Delsarte–Yudin bounds for 50 quaternionic lines on ℍP² with the Coulomb repulsion 1/r

N = 50 lines in quaternionic 3-space act as classical particles. Unit vectors x and y have the distance r = √(1 − |⟨x,y⟩|²). The energy E sums 1/r over all 1225 pairs, and E₀ is its minimum.

Bounds are rounded outwards (lower ones down, upper ones up). Gaps come from the printed bounds, and shares of the gap are rounded so that they add up.

With t = |⟨x,y⟩|², a pair has f(t) = 1/(1 − t)^(1/2). The zonal polynomials of ℍP² are P₁ = (3t − 1)/2, P₂ = (28t² − 21t + 3)/10, P₃ = (30t³ − 36t² + 12t − 1)/5, P₄ = (99t⁴ − 165t³ + 90t² − 18t + 1)/7, … By the addition theorem, each structure factor S_k = 1 + (1/25) Σ_pairs P_k(t) is a sum of squares. For h = Σ c_k P_k,
E = 1250 c₀ − 25 h(1) + Σ_pairs (f − h) + 25 Σ_(k≥1) c_k S_k,
so E₀ ≥ 1250 c₀ − 25 h(1) if h ≤ f and c₁, c₂, … ≥ 0.

Where should h touch f? The uniform moments are ⟨t^j⟩ = 1/3, 1/7, 1/14, 5/126, … If S₁ to S_m vanished, a particle's 49 partners would have Σ t^j = 50⟨t^j⟩ − 1 = 47/3, 43/7, 18/7, 62/63, … up to j = m. Rule m, the Gauss or Radau quadrature for these sums, puts w partners at each root t of a polynomial. As f's derivatives are nonnegative, its Hermite interpolant there is an h ≤ f. Each has c_k ≥ 0, and proves E₀ ≥ 25 Σ w f. The last column is the rule's own 1 + Σ w P_(m+1)(t), which no real configuration can make negative. All entries are calculated from the unrounded t and w.
m | polynomial | t (w) | f(t) | lower bound | S_(m+1)
1 | 147t − 47 | 0.320 (49) | 1.212 | 1485.2 | −3.2
2 | t(329t − 129) | 0 (9.04), 0.392 (39.96) | 1.000, 1.283 | 1507.26 | −0.98
3 | 196t² − 105t + 9 | 3/28 (16.59), 3/7 (32.41) | 1.058, 1.323 | 1510.772 | 1.6
At m = 4, the rule has a root outside (0, 1). Rule 3 has S₅ = 1.4, S₆ = 0.48, S₇ = 1.1, S₈ = 1.1, S₉ = 0.94, and nothing negative up to k = 16, so by duality those degrees add nothing.

For an explicit h of degree 3, round the nodes to 0.1, 0.1, 0.45, 0.45 (doubled where h is tangent). Calculated unrounded and shown to 6 decimals, f's divided differences are
order 0: 1.054093, 1.054093, 1.3484, 1.3484
order 1: 0.585607, 0.840878, 1.225818
order 2: 0.729345, 1.099829
order 3: 1.058528
h = 1.054093 + 0.585607(t − 0.1) + 0.729345(t − 0.1)² + 1.058528(t − 0.1)²(t − 0.45)
= 0.998062 + 0.545591t + 0.041302t² + 1.058528t³
= 1.261435 + 0.737221 P₁ + 0.468405 P₂ + 0.176421 P₃.
Here f − h = (t − 0.1)²(t − 0.45)² f⁽⁴⁾(ξ)/24 ≥ 0, h(1) = 2.643482 and E₀ ≥ 1510.70.

The best of 947 numerical descents has, numerically, 29 kinds of site, with t from 0.003 to 0.529. Its verified energy gives 1510.772 ≤ E₀ ≤ 1511.316. Random positions average 1555.56, so the correlation energy (the amount that the upper bound saves) is 44.24. Relative to the correlation energy, the gap is 59% at degree 1, 9.2% at 2 and 1.2% at 3.

Of the remaining gap of 0.544, Σ (f − h) supplies 80.4% (all shares are uncertified, and from unrounded values). Here the trial's pairs are assigned to the relaxed optimum's nearest shell in t:
r | partners, relaxed | partners, trial | share of gap
0.756 | 32.4 | 32.64 | 49.0%
0.945 | 16.6 | 16.36 | 31.4%
The S_k supply 19.6%. Forbidding P_k at degree 3 adds the last column to the relative gap. A 0 means zero within the solvers' tolerance.
k | c_k | relaxed S_k | trial S_k | share of gap | loss
1 | 0.732 | 0 | 4.3×10⁻⁶ | under 0.1% | 488%
2 | 0.456 | 0 | 0.0012 | 2.6% | 58%
3 | 0.168 | 0 | 0.022 | 17.0% | 7.9%

No slack term can exceed the gap, so a ground state has every r ≥ 0.36 (by interval bounds on the last f − h; the trial's least is 0.686) and S₁ ≤ 0.544/(25c₁) ≤ 0.030.